Casimir inequalities for a spin-(½, ½, 2) Heisenberg strip with three sites, one square and five hexagons per cell

Each cell n ∈ ℤ has spins aₙ, bₙ and cₙ of lengths ½, ½ and 2 (ħ = 1), and

H = Σₙ [aₙ·bₙ + aₙ·aₙ₊₁ + bₙ·bₙ₊₁ + bₙ·cₙ₊₁ + cₙ·aₙ₊₂].

Bound the ground-state energy per cell, e, in exact rationals by adding angular momenta.

Bounds and percentage ranges are rounded outwards (lower ends down, upper ends up). The gap and percentages come from the printed bounds.

Averaged over n, let x = ⟨aₙ·bₙ⟩, y = ⟨aₙ·aₙ₊₁ + bₙ·bₙ₊₁⟩/2 and z = ⟨bₙ·cₙ₊₁ + cₙ·aₙ₊₂⟩/2, so that e = x + 2y + 2z. A block here is two groups of spins, with one coupling inside each and one between them. The pairs in a group of total length A add up to [A(A + 1) − Σs(s + 1)]/2, and groups of lengths A ≥ B have a scalar product in [−B(A + 1), AB]. A block's lowest level, averaged over its images under the lattice's symmetries, is a linear inequality on the means, and a linear program combines these.

Single bonds give x ≥ −3/4, y ≥ −3/4 and z ≥ −3/2, so e ≥ −3/4 − 3/2 − 3 = −21/4 = −5.25.

Blocks of three spins:
- b₁·(a₁ + c₂) ≥ −½×(5/2 + 1), so x + z ≥ −7/4 (the last optimum had −9/4).
- a₂·(a₁ + a₃) ≥ −½×(1 + 1), so y ≥ −1/2 (was −3/4).
- b₁·(b₂ + c₂) ≥ −½×(5/2 + 1), so y + z ≥ −7/4 (was −9/4).
Then e = (x + z) + y + (y + z) ≥ −7/4 − 1/2 − 7/4 = −4. An optimal point is x = −1/2, y = −1/2, z = −5/4.

Blocks of four spins:
- b₂·(b₁ + b₃ + c₃) ≥ −½×(3 + 1), so 2y + z ≥ −2 (was −9/4).
Then e = (x + z) + (2y + z) ≥ −7/4 − 2 = −15/4 = −3.75. An optimal point is x = −1/4, y = −1/4, z = −3/2. Such blocks of five or six gain nothing in x, y and z alone.

All two-group blocks of up to six among nine consecutive spins (ordered a₁, b₁, c₁, a₂, …), with 16 unknowns, stay at −15/4.

From above, take products of blocks in which two groups at full length are coupled to their least total spin. The projection theorem gives the moments, and a bond between blocks has their product. Periods of 1, 2 and 3 cells were searched.
- Single spins, repeated every two cells: point a₁, b₂, c₂ up and b₁, c₁, a₂ down. Then x = −1/4, y = −1/4 and z = −1, so e ≤ −11/4 = −2.75.
- Pairs, repeated every two cells: couple c₁ with a₃ to total spin 3/2, pointing up, so that ⟨c₁·a₃⟩ = −3/2, ⟨cᶻ₁⟩ = 9/5 and ⟨aᶻ₃⟩ = −3/10; likewise c₂ with a₄, pointing down; point b₁ up and b₂ down. Then x = −3/20, y = (−2×9/100 − 2×1/4)/4 = −17/100 and z = (−2×9/10 − 2×3/2)/4 = −6/5, so e ≤ −289/100 = −2.89.
- Up to five spins, repeated every two cells: couple c₂ with b₁ + a₄ (spin 1) to total spin 1, pointing down, so that, for example, ⟨b₁·c₂⟩ = −3/2, ⟨cᶻ₂⟩ = −3/2 and ⟨bᶻ₁⟩ = 1/4; likewise c₃ with b₂ + a₅, pointing up. Then x = −1/16, y = −1/16 and z = −3/2, so e ≤ −51/16 = −3.1875.

Numerically, locally translation-invariant density matrices on 8 spins certify e ≥ −3.583 (1 s for the best cluster tried), and a matrix-product state of bond dimension 32 certifies e ≤ −3.468 (2 s). The gap between the rational bounds −15/4 and −51/16 is 0.563, about 16% of |e| ≈ 3.468. By the numerical bounds, the rational lower bound's own error is 29 to 51% of that gap.

The matrix-product state has x = −0.221, y = −0.232 and z = −1.392 (uncertified). Its excess over −15/4, which includes its own error, is the sum of each inequality's slack times its multiplier:

inequality | slack | multiplier | product
x + z ≥ −7/4 | 0.137 | 1 | 0.137
2y + z ≥ −2 | 0.144 | 1 | 0.144

These products, from the rounded means, add up to 0.281.

With coupling J on the z bonds, e = x + 2y + 2Jz. Other blocks then matter too:
- a₂·(a₁ + b₂ + a₃) ≥ −½×(3/2 + 1), so x + 2y ≥ −5/4.
- b₂·(b₁ + a₂ + b₃ + c₃) ≥ −½×(7/2 + 1), so x + 2y + z ≥ −9/4.

J | optimal x, y, z | e ≥
0 to 1/2 | −3/4, −1/4, −1 | −5/4 − 2J
1/2 to 4 | −1/4, −1/4, −3/2 | −3/4 − 3J